Glauber dynamics of the Ising ferromagnet in a field on the honeycomb lattice with a site on every edge

Every site of the honeycomb lattice with a site on every edge (each corner site has 3 neighbours; each edge site has 2 neighbours) has a spin + or −. A configuration's weight has a factor 2 per bond with equal spins and 3 per +. At rate 1 each site is redrawn given the rest. Bound the generator's least nonzero decay rate Δ, for all large periodic systems whose sides are multiples of 6 cells.

All bounds and ranges are rounded outwards (lower limits down, upper ones up). The percentage width comes from the printed bounds.

Dobrushin's bound. A one-site difference between two coupled copies heals at rate 1. It spreads to a neighbour no faster than its influence, the total variation by which it changes that neighbour's law. So Δ ≥ 1 − Σ influence. Throughout, outside neighbours are treated as independent, even if shared or adjacent, which only adds cases. A site's law, as one neighbour (the partner) changes, with one row for each value of its odds:
other neighbours | odds +:− without the partner | P(+) if the partner is +, − | influence
corner site:
++ | 12:1 | 24/25, 6/7 | 18/175
+− | 3:1 | 6/7, 3/5 | 9/35
−− | 3:4 | 3/5, 3/11 | 18/55
edge site:
+ | 6:1 | 12/13, 3/4 | 9/52
− | 3:2 | 3/4, 3/7 | 9/28
Here weighting corner and edge sites 6:5 multiplies each term by the neighbour's weight over the site's, and 1 − max((5/2)·9/28, (12/5)·18/55) gives Δ ≥ 11/56.

Pairs. Minus the generator is a sum H of projectors hₓ = 1 − (conditional average over site x), which commute unless adjacent, so H² ≥ H + Σ{h,h′} over bonds. Also {h,h′} ≥ −c(th + h′/t) for any t > 0, with c the two sites' maximal correlation given the rest. The largest distinct values:
their odds without each other | joint weights | c²
12:1, 6:1 | [[72,6], [3,1]] | 54²/(78·4·75·7) = 81/4550
12:1, 3:2 | [[72,24], [3,4]] | 216²/(96·7·75·28) = 81/2450
3:1, 6:1 | [[36,3], [6,2]] | 54²/(39·8·42·5) = 81/1820
3:1, 3:2 | [[18,6], [3,4]] | 54²/(24·7·21·10) = 81/980
3:4, 6:1 | [[36,3], [24,8]] | 216²/(39·32·60·11) = 81/1430
3:4, 3:2 | [[9,3], [6,8]] | 54²/(12·14·15·11) = 81/770
So c ≤ 0.3244. Then weighting corner and edge sites 11:9 multiplies each term by the neighbour's weight over the site's, and 1 − max((27/11)·0.3244, (22/9)·0.3244) gives Δ ≥ 0.203.

The coefficient of h may depend on the other sites, which h leaves alone. An exact check shows {h,h′} + ah + a′h′ ≥ 0 with these a, listed by the site's odds without its partner, for partner +, −:
corner site: 12:1 → 0.2, −0.01; 3:1 → 0.3, 0.11; 3:4 → 0.37, 0.2
edge site: 6:1 → 0.3, 0.12; 3:2 → 0.47, 0.3
Over its bonds, a site's a add up to 3·0.2 = 0.6 amid +++ (corner); −0.01 + 2·0.3 = 0.59 amid ++− (corner); 2·0.11 + 0.37 = 0.59 amid +−− (corner); 3·0.2 = 0.6 amid −−− (corner); 2·0.3 = 0.6 amid ++ (edge); 0.12 + 0.47 = 0.59 amid +− (edge); 2·0.3 = 0.6 amid −− (edge). The largest possible sum is 0.6, so Δ ≥ 0.4.

Clusters. A semidefinite program shares the products in H² among the bonds and the connected sets of k sites, so that each set's Σb{h,h′} + Σah is ≥ 0 for every boundary. Then Δ ≥ 1 − Σa, summed over the sets that contain a site.
k | shapes | boundary cases | Δ ≥ (each a constant) | Δ ≥ (each a depends on the neighbours) | unknowns in the latter | seconds
2 | 1 | 6 | 0.205 | 0.418 | 10 | 0.02
3 | 2 | 18 | 0.300 | 0.509 | 33 | 0.03
4 | 2 | 22 | 0.372 | 0.560 | 48 | 0.1
5 | 3 | 37 | 0.439 | 0.580 | 80 | 0.9
Without the positive products of non-neighbours, k = 5 gives 0.444.

Upper bound. Δ ≤ ⟨H²⟩/⟨H⟩ for any test function. Take Σεₓuₓ, with u = 1, −1 on +, − and ε of one sign, of size 3:2 on corner and edge sites. With dₓ = hₓuₓ, the ratio is 1 + 2Σ_bonds Re(ε*ε′)⟨dd′⟩/Σ_sites |ε|²⟨d²⟩. Each average lies between its extremes over all boundary conditions of a surrounding patch:
patch | ⟨d²⟩ corner | ⟨d²⟩ edge | ⟨dd′⟩ | Δ ≤
5 sites (0.01 s) | 0.25 to 0.432 | 0.34 to 0.554 | −0.108 to −0.045 | 0.776
10 sites (0.02 s) | 0.259 to 0.311 | 0.353 to 0.385 | −0.0629 to −0.0485 | 0.659
14 sites (0.03 s) | 0.262 to 0.276 | 0.354 to 0.37 | −0.0545 to −0.049 | 0.625
20 sites (0.5 s) | 0.263 to 0.269 | 0.355 to 0.359 | −0.0511 to −0.0493 | 0.613
Per cell, the last is 1 + (−72·0.0493)/(18·0.269 + 12·0.359). So 0.580 ≤ Δ ≤ 0.613, a width of 5.4% of the upper bound.